A relativistic kinetic energy with a linear-plus-cubic potential in three dimensions

(a) A particle in three dimensions has H = √(p² + M²) + V with M = 0 and V = 4r³ + 2r (ħ = c = 1). Enclose its lowest energy E₀.
(b) Enclose its lowest energy E₀ with angular momentum ℓ = 1. The rest is as in (a).
(c) Enclose its lowest energy E₀ with angular momentum ℓ = 2. The rest is as in (a).

Bounds are rounded outwards (lower ones down, upper ones up), and Kato's constant is rounded down. Gaps and percentages come from the rounded numbers as printed.

(a) As e^(−t|p|) preserves positivity, Barta's |p| ≥ (|p|φ)/φ holds for φ > 0. On the Poisson kernel b(b² + r²)^(−2), and on its integral over b, |p| acts as −∂/∂b.

Kato's inequality has the constant 2/π > 5/8 here, so |p| ≥ (5/8)/r. With U = V + (5/8)/r,
  r(U − 13/5) = 4r⁴ + 2r² − 13r/5 + 5/8 = 4(r² − 3/20)² + (16/5)(r − 13/32)² + 11/1600 ≥ 0
so E₀ ≥ 13/5 = 2.6.

φ = (1/4 + r²)^(−1) gives |p| ≥ 1/(1/4 + r²). With U = V + 1/(1/4 + r²),
  (4r² + 1)(U − 173/50) = 16r⁵ + 12r³ − 346r²/25 + 2r + 27/50 = (r − 9/20)²(16r³ + 72r²/5 + 543r/25 + 8/3) + 47r²/375 + 17r/10000 ≥ 0
so E₀ ≥ 173/50 = 3.46.

φ = (49/100 + r²)^(−2) gives |p| ≥ (21/10 − 10r²/7)/(49/100 + r²). With U = V + (21/10 − 10r²/7)/(49/100 + r²),
  (100r² + 49)(U − 23/6) = 400r⁵ + 396r³ − 11050r²/21 + 98r + 133/6 = r(r − 1/2)²(400r² + 400r + 696) + (456/7)(r − 7/12)² + 14r²/3 ≥ 0
so E₀ ≥ 23/6 > 3.83.

Upper bound. The state ψ = e^(−a²r²/2) has ⟨H⟩ = 2a/√π + 16/(√π·a³) + 4/(√π·a). That is least near a = 2.45, and a = 5/2 gives E₀ ≤ 5/√π + 128/(125√π) + 8/(5√π) = 953/(125√π) < 4.31.

So 3.83 ≤ E₀ ≤ 4.31, a gap of 11% of the height above M + min V (4.30). Numerically (uncertified) E₀ ≈ 4.295. On the same scale the lower bounds 2.60, 3.46 and 3.83 miss it by 39%, 19% and 11%, and the upper by 0.35%.

(b) Writing ψ = rYf(r), with Y a spherical harmonic, makes f a radial function in 5 dimensions, on which |p| acts as it does there. On the Poisson kernel b(b² + r²)^(−3), and on its integral over b, |p| acts as −∂/∂b.

Kato's inequality has the constant π/2 > 25/16 here, so |p| ≥ (25/16)/r. With U = V + (25/16)/r,
  r(U − 23/5) = 4r⁴ + 2r² − 23r/5 + 25/16 = 4(r² − 3/10)² + (22/5)(r − 23/44)² + 1/4400 ≥ 0
so E₀ ≥ 23/5 = 4.6.

φ = (1/4 + r²)^(−2) gives |p| ≥ 2/(1/4 + r²). With U = V + 2/(1/4 + r²),
  (4r² + 1)(U − 16/3) = 16r⁵ + 12r³ − 64r²/3 + 2r + 8/3 = (r − 3/5)²(16r³ + 96r²/5 + 732r/25 + 2209/375) + (r − 92/125)² + 203/46875 ≥ 0
so E₀ ≥ 16/3 > 5.33.

φ = (16/25 + r²)^(−3) gives |p| ≥ (4 − 5r²/4)/(16/25 + r²). With U = V + (4 − 5r²/4)/(16/25 + r²),
  (25r² + 16)(U − 67/12) = 100r⁵ + 114r³ − 1025r²/6 + 32r + 32/3 = r(r − 7/12)²(100r² + 350r/3 + 2593/12) + (4489/108)(r − 1/2)² + 7r/192 + 119/432 ≥ 0
so E₀ ≥ 67/12 > 5.58.

Upper bound. The state f = e^(−a²r²/2) has ⟨H⟩ = 8a/(3√π) + 32/(√π·a³) + 16/(3√π·a). That is least near a = 2.66, and a = 5/2 gives E₀ ≤ 20/(3√π) + 256/(125√π) + 32/(15√π) = 1356/(125√π) < 6.13.

So 5.58 ≤ E₀ ≤ 6.13, a gap of 9.0% of the height above M + min V (6.09). Numerically (uncertified) E₀ ≈ 6.089. On the same scale the lower bounds 4.60, 5.33 and 5.58 miss it by 24%, 12% and 8.4%, and the upper by 0.67%.

(c) Writing ψ = r²Yf(r), with Y a spherical harmonic, makes f a radial function in 7 dimensions, on which |p| acts as it does there. On the Poisson kernel b(b² + r²)^(−4), and on its integral over b, |p| acts as −∂/∂b.

Kato's inequality has the constant 8/π > 5/2 here, so |p| ≥ (5/2)/r. With U = V + (5/2)/r,
  r(U − 49/8) = 4r⁴ + 2r² − 49r/8 + 5/2 = (r − 5/8)²(4r² + 24r/5 + 32/5) + r³/5 + 3r²/80 ≥ 0
so E₀ ≥ 49/8 > 6.12.

φ = (9/16 + r²)^(−3) gives |p| ≥ (9/2)/(9/16 + r²). With U = V + (9/2)/(9/16 + r²),
  (16r² + 9)(U − 347/50) = 64r⁵ + 68r³ − 2776r²/25 + 18r + 477/50 = (r − 3/5)²(64r³ + 384r²/5 + 3428r/25 + 9346/375) + (14/15)(r − 39/50)² ≥ 0
so E₀ ≥ 347/50 = 6.94.

φ = (16/25 + r²)^(−4) gives |p| ≥ (28/5 − 5r²/4)/(16/25 + r²). With U = V + (28/5 − 5r²/4)/(16/25 + r²),
  (25r² + 16)(U − 57/8) = 100r⁵ + 114r³ − 1675r²/8 + 32r + 26 = (r − 2/3)²(100r³ + 400r²/3 + 742r/3 + 117/2) + 571r²/216 + 2r/27 ≥ 0
so E₀ ≥ 57/8 > 7.12.

Upper bound. The state f = e^(−a²r²/2) has ⟨H⟩ = 16a/(5√π) + 256/(5√π·a³) + 32/(5√π·a). That is least near a = 2.83, and a = 3 gives E₀ ≤ 48/(5√π) + 256/(135√π) + 32/(15√π) = 368/(27√π) < 7.69.

So 7.12 ≤ E₀ ≤ 7.69, a gap of 7.4% of the height above M + min V (7.66). Numerically (uncertified) E₀ ≈ 7.657. On the same scale the lower bounds 6.12, 6.94 and 7.12 miss it by 20%, 9.4% and 7.0%, and the upper by 0.43%.